Two electrons on a sphere around a magnetic monopole, between two solvable couplings

Two electrons on a sphere that is pierced evenly by one flux quantum have H = ½(π₁² + π₂²) + V, with V = 12/r along the chord r, for unit radius. For a radius of 12 bohr the energy is E/144 hartree. The π are kinetic momenta, every Landau level is kept, and there is no Zeeman term. E is the lowest level with total angular momentum 0, whose states are spatially antisymmetric.

Bounds are rounded outwards (lower ones down, upper ones up), and λ's fraction of the way between the solvable couplings is rounded down. Relative errors come from the printed numbers.

Write the state as f(r) times the free state in the lowest Landau level. On f, H = 1/2 + K + V, and means ⟨…⟩ have the weight r³ on [0, 2]. Here Krᵏ = ¼k(k + 4) rᵏ − k(k + 2) rᵏ⁻². With V = λ/r and ε = E − 1/2, f = Σcₖrᵏ needs k(k + 2)cₖ = λcₖ₋₁ + [¼(k − 2)(k + 2) − ε]cₖ₋₂, with c₀ = 1.

To end at degree 3 the series needs ε = 21/4, and then c₁ = (1/3)λ, c₂ = −21/32 + (1/24)λ², c₃ = −(191/1440)λ + (1/360)λ³ and c₄ = 63/1024 − (163/17280)λ² + (1/8640)λ⁴. The largest zero of c₄, λ² = 163/4 + √1129, λ ≈ 8.622679, gives the nodeless ground state f ≈ 1 + 2.874r + 2.442r² + 0.6371r³.

To end at degree 4 the series needs ε = 8, and then c₁ = (1/3)λ, c₂ = −1 + (1/24)λ², c₃ = −(13/60)λ + (1/360)λ³, c₄ = 5/24 − (17/960)λ² + (1/8640)λ⁴ and c₅ = (193/8400)λ − (73/100800)λ³ + (1/302400)λ⁵. The largest zero of c₅, λ² = 219/2 + √(20169/4), λ ≈ 13.43536, gives likewise f ≈ 1 + 4.478r + 6.521r² + 3.826r³ + 0.7831r⁴.

ε(λ) is concave, being a minimum of linear functions, and λ = 12 lies at least 0.70175 of the way from 8.622679 to 13.43536, so ε ≥ 21/4 + 0.70175 × 11/4 ≥ 7.1798. The two exact states, used as trial states, give the tangents 21/4 + 3.377321 × 0.578973 ≤ 7.2054 and 8 − 1.43536 × 0.565135 ≤ 7.1889, whose slopes are their means of 1/r.

At λ = 12 itself, take ε = 7.1, the best from a scan, and stop at degree 4, working with exact coefficients and rounding only for display:
f ≈ 1 + 4r + 5.1125r² + 2.53r³ + 0.39161r⁴
(K + V − 7.1)f ≈ 0.01888r³ + 0.3525r⁴.
Both are positive, so Barta gives ε ≥ 7.1.
With 8.16 and degree 3:
f ≈ 1 + 4r + 4.98r² + 2.1413r³
(K + V − 8.16)f ≈ −0.0008000r² − 6.231r³.
Their signs differ everywhere, so the mean energy is lower and ε ≤ 8.16.

⟨Krᵏ⟩ = 0 and ⟨r⟩ = 8/5 give ⟨r²⟩ = 8/3, ⟨r³⟩ = 32/7, ⟨r⁴⟩ = 8, ⟨r⁵⟩ = 128/9, ⟨r⁶⟩ = 128/5, ⟨r⁷⟩ = 512/11 and ⟨r⁸⟩ = 256/3. So Barta's unrounded f has ⟨f²⟩ ≈ 1455.3, mean 7.1 + 0.0865200 and variance 0.000230. The series ends at degree 5 with one change of sign at λ ≈ 10.67, where the second level is therefore at least 45/4, and it rises with λ, so Temple subtracts 0.000230/(45/4 − 7.1865200).

Against the estimate ε ≈ 7.18647398 from 14 powers:
method | ε | relative error
chord | ≥ 7.1798 | 0.093%
series of degree 4 | ≥ 7.1 | 1.2%
Temple | ≥ 7.186463 | 0.00015%
better tangent | ≤ 7.1889 | 0.034%
series of degree 3 | ≤ 8.16 | 14%
mean of Barta's f | ≤ 7.186520 | 0.00064%
Hence 7.686463 ≤ E ≤ 7.686520.